Casimir inequalities for a spin-(5/2, ½) Heisenberg strip with two sites, one triangle and one square per cell

Each cell n ∈ ℤ has spins aₙ and bₙ of lengths 5/2 and ½ (ħ = 1), and

H = Σₙ [aₙ·bₙ + aₙ·aₙ₊₁ + aₙ·aₙ₊₂ + bₙ·bₙ₊₂].

Bound the ground-state energy per cell, e, in exact rationals by adding angular momenta.

Bounds are rounded outwards (lower ones down, upper ones up), but a fraction's decimal after ≈ is rounded to the nearest. The gap and percentages come from the printed bounds, and the one after “at most” is rounded up.

Averaged over n, let x = ⟨aₙ·bₙ⟩, y = ⟨aₙ·aₙ₊₁⟩, z = ⟨aₙ·aₙ₊₂⟩ and u = ⟨bₙ·bₙ₊₂⟩, so that e = x + y + z + u. A block here is two groups of spins, with one coupling inside each and one between them. The pairs in a group of total length A add up to [A(A + 1) − Σs(s + 1)]/2, and groups of lengths A ≥ B have a scalar product in [−B(A + 1), AB]. A block's lowest level, averaged over its images under the lattice's symmetries, is a linear inequality on the means, and a linear program combines these.

Single bonds give x ≥ −7/4, y ≥ −35/4, z ≥ −35/4 and u ≥ −3/4, so e ≥ −7/4 − 35/4 − 35/4 − 3/4 = −20.

Blocks of three spins:
- b₃·(b₁ + a₃) ≥ −½×(3 + 1), so x + u ≥ −2 (the last optimum had −5/2).
- With a₁ + a₃ of length 0, 1, 2, 3, 4 or 5, 4 a₂·(a₁ + a₃) + 7 a₁·a₃ is at least −245/4, −273/4, −273/4, −237/4, −165/4 or −65/4, so 8y + 7z ≥ −273/4 (was −525/4).
- a₃·(a₁ + a₅) ≥ −5/2×(5 + 1), so z ≥ −15/2 (was −35/4).
Then e = (x + u) + (1/8)(8y + 7z) + (1/8)z ≥ −2 − 273/32 − 15/16 = −367/32 ≈ −11.4688. An optimal point is x = −7/4, y = −63/32, z = −15/2, u = −1/4.

Blocks of four spins:
- a₃·(a₁ + b₃ + a₅) ≥ −5/2×(11/2 + 1), so x + 2z ≥ −65/4 (was −67/4).
- b₃·(b₁ + a₃ + b₅) ≥ −½×(7/2 + 1), so x + 2u ≥ −9/4.
- With a₂ + a₃ of length 0, 1, 2, 3, 4 or 5, 2 (a₁ + a₄)·(a₂ + a₃) + 3 a₂·a₃ is at least −105/4, −141/4, −165/4, −177/4, −177/4 or −165/4, so 7y + 4z ≥ −177/4.
Then e = (3/14)(x + 2z) + (4/7)(x + u) + (3/14)(x + 2u) + (1/7)(7y + 4z) ≥ −195/56 − 8/7 − 27/56 − 177/28 = −80/7 ≈ −11.4286. An optimal point is x = −7/4, y = −61/28, z = −29/4, u = −1/4. Such blocks of five or six gain nothing in x, y, z and u alone.

Bring in the uncoupled p = ⟨aₙ·aₙ₊₃⟩ and q = ⟨aₙ·aₙ₊₄⟩, which must cancel in the end:
- Of the 36 choices of length for a₁ + a₅ and a₂ + a₄, −3 (a₁ + a₅)·(a₂ + a₄) + a₁·a₅ + 5 a₂·a₄ is least at (0, 0), (5, 2) and (5, 3), the first giving 0 − 35/4 − 175/4 = −105/2, so −6y + 5z − 6p + q ≥ −105/2.
- Of the 11 choices of length for a₁ + a₂ + a₄ + a₅, 12 a₃·(a₁ + a₂ + a₄ + a₅) + 5 (a₁·a₂ + a₁·a₄ + a₁·a₅ + a₂·a₄ + a₂·a₅ + a₄·a₅) is least at 5 and 6, the first giving −180 − 25/2 = −385/2, so 34y + 29z + 10p + 5q ≥ −385/2.
- With a₁ + a₂ of length 0, 1, 2, 3, 4 or 5, −8 a₅·(a₁ + a₂) + 5 a₁·a₂ is at least −175/4, −235/4, −275/4, −295/4, −295/4 or −275/4, so 5y − 8p − 8q ≥ −295/4.
- With a₁ + a₅ of length 0, 1, 2, 3, 4 or 5, 2 a₃·(a₁ + a₅) + a₁·a₅ is at least −35/4, −59/4, −79/4, −91/4, −95/4 or −95/4, so 4z + q ≥ −95/4.
Then e = (x + u) + (5/256)(−6y + 5z − 6p + q) + (53/1792)(34y + 29z + 10p + 5q) + (5/224)(5y − 8p − 8q) + (5/448)(4z + q) ≥ −2 − 525/512 − 2915/512 − 1475/896 − 475/1792 = −19049/1792 ≈ −10.6300. An optimal point is x = −7/4, y = −995/448, z = −11485/1792, u = −1/4, p = 21305/3584, q = 845/448.

Bring in the uncoupled r = ⟨aₙ·bₙ₊₁ + bₙ·aₙ₊₁⟩/2 and t = ⟨aₙ·bₙ₊₂ + bₙ·aₙ₊₂⟩/2, which must cancel in the end:
- Of the 11 choices of length for a₁ + a₂ + b₃ + a₄ + a₅, 13 a₃·(a₁ + a₂ + b₃ + a₄ + a₅) + 5 (a₁·a₂ + a₁·b₃ + a₁·a₄ + a₁·a₅ + a₂·b₃ + a₂·a₄ + a₂·a₅ + b₃·a₄ + b₃·a₅ + a₄·a₅) is least at 11/2 and 13/2, the first giving −845/4 + 0 = −845/4, so 13x + 36y + 31z + 10p + 5q + 10r + 10t ≥ −845/4.
- With a₁ + b₃ + a₅ of length ½, 3/2, 5/2, 7/2, 9/2 or 11/2, 11 a₃·(a₁ + b₃ + a₅) + 5 (a₁·b₃ + a₁·a₅ + b₃·a₅) is at least −63, −94, −120, −130, −135 or −135, so 11x + 22z + 5q + 10t ≥ −135.
- With b₁ + a₃ of length 2 or 3, 6 b₃·(b₁ + a₃) + b₁·a₃ is at least −9 − 7/4 = −43/4 or −12 + 5/4 = −43/4, so 6x + 6u + t ≥ −43/4.
- Of the 11 choices of length for a₁ + a₂ + a₄ + a₅, −12 b₃·(a₁ + a₂ + a₄ + a₅) + a₁·a₂ + a₁·a₄ + a₁·a₅ + a₂·a₄ + a₂·a₅ + a₄·a₅ is least at 5 and 6, the first giving −30 − 5/2 = −65/2, so 2y + z + 2p + q − 24r − 24t ≥ −65/2.
- Of the 12 choices of length for a₁ + a₂ and b₃ + a₅, −12 (a₁ + a₂)·(b₃ + a₅) + 9 a₁·a₂ + 11 b₃·a₅ is least at (2, 2), (3, 3) and (4, 3), the first giving −48 − 207/4 − 77/4 = −119, so 9y − 12p − 12q − 12r − t ≥ −119.
- With a₁ + b₂ of length 2 or 3, −6 a₄·(a₁ + b₂) + 5 a₁·b₂ is at least −30 − 35/4 = −155/4 or −45 + 25/4 = −155/4, so −6p + 5r − 6t ≥ −155/4.
- With a₁ + a₅ of length 0, 1, 2, 3, 4 or 5, −10 b₃·(a₁ + a₅) + a₁·a₅ is at least −35/4, −51/4, −63/4, −71/4, −75/4 or −75/4, so q − 20t ≥ −75/4.
Then e = (4091/173641)(13x + 36y + 31z + 10p + 5q + 10r + 10t) + (3555/293854)(11x + 22z + 5q + 10t) + (11737/26714)(x + 2u) + (270/13357)(6x + 6u + t) + (605/173641)(2y + z + 2p + q − 24r − 24t) + (215/13357)(9y − 12p − 12q − 12r − t) + (110/13357)(−6p + 5r − 6t) + (3345/293854)(q − 20t) ≥ −265915/53428 − 479925/293854 − 105633/106856 − 5805/26714 − 3025/26714 − 25585/13357 − 8525/26714 − 250875/1175416 = −138611/13357 ≈ −10.3774.

All two-group blocks of up to six among nine consecutive spins (ordered a₁, b₁, a₂, …), with 13 unknowns, give e ≥ −10.3192 from 13 inequalities, a separate certificate that is not printed. The uncoupled p, q, r and t were picked with hindsight, by trying subsets of the means in this program's certificate.

From above, take products of blocks in which two groups at full length are coupled to their least total spin. The projection theorem gives the moments, and a bond between blocks has their product. Periods of 1, 2, 3 and 4 cells were searched.
- Single spins, repeated every four cells: point a₁, b₂, b₃, a₄ up and b₁, a₂, a₃, b₄ down. Then x = −5/4, y = (−2×25/4 + 2×25/4)/4 = 0, z = −25/4 and u = −1/4, so e ≤ −31/4 = −7.75.
- Pairs: nothing lower was found.
- Up to four spins, repeated every four cells: couple a₁ + b₃ + a₄ (spin 11/2) with a₃ to total spin 3, pointing up, so that, for example, ⟨a₃·b₃⟩ = −65/44, ⟨a₁·a₃⟩ = −325/44, ⟨bᶻ₃⟩ = 39/88, ⟨aᶻ₁⟩ = 195/88 and ⟨aᶻ₃⟩ = −15/8; point b₂ up and b₁, a₂, b₄ down. Then x = (−2×195/176 − 5/4 − 65/44)/4 = −435/352, y = (−975/176 + 75/16 − 325/44 + 38025/7744)/4 = −25775/30976, z = (−325/44 − 2×975/176 − 2925/704)/4 = −15925/2816 and u = (−2×39/176 − 2×1/4)/4 = −83/352, so e ≤ −123267/15488 ≈ −7.9589.

Numerically, locally translation-invariant density matrices on 7 spins certify e ≥ −10.566 (4 s for the best cluster tried), and a matrix-product state of bond dimension 32 certifies e ≤ −9.477 (1 s). The gap between the rational bounds −10.3192 (from all two-group blocks) and −123267/15488 is 2.36, about 25% of |e| ≈ 9.477. By the numerical bounds, the rational lower bound's own error is at most 36% of that gap.

The matrix-product state has x = −1.523, y = −1.712, z = −6.030, u = −0.213, p = 3.759, q = 3.172, r = 0.291 and t = 1.047 (uncertified). Its excess over −138611/13357, which includes its own error, is the sum of each inequality's slack times its multiplier:

inequality | slack | multiplier | product
13x + 36y + 31z + 10p + 5q + 10r + 10t ≥ −845/4 | 9.719 | 4091/173641 | 0.229
11x + 22z + 5q + 10t ≥ −135 | 11.917 | 3555/293854 | 0.144
x + 2u ≥ −9/4 | 0.301 | 11737/26714 | 0.132
6x + 6u + t ≥ −43/4 | 1.381 | 270/13357 | 0.028
2y + z + 2p + q − 24r − 24t ≥ −65/2 | 1.624 | 605/173641 | 0.006
9y − 12p − 12q − 12r − t ≥ −119 | 15.881 | 215/13357 | 0.256
−6p + 5r − 6t ≥ −155/4 | 11.369 | 110/13357 | 0.094
q − 20t ≥ −75/4 | 0.982 | 3345/293854 | 0.011

These products, from the rounded means, add up to 0.900.

With coupling J on the u bonds, e = x + y + z + Ju. Keep to coupled pairs. Other blocks then matter too:
- b₃·(b₁ + b₅) ≥ −½×(1 + 1), so u ≥ −1/2.

J | optimal x, y, z, u | e ≥
0 to 11/7 | −7/4, −61/28, −29/4, −1/4 | −313/28 − (1/4)J
11/7 to 15/8 | −115/68, −147/68, −495/68, −19/68 | −757/68 − (19/68)J
15/8 to 4 | −5/4, −63/32, −15/2, −1/2 | −343/32 − (1/2)J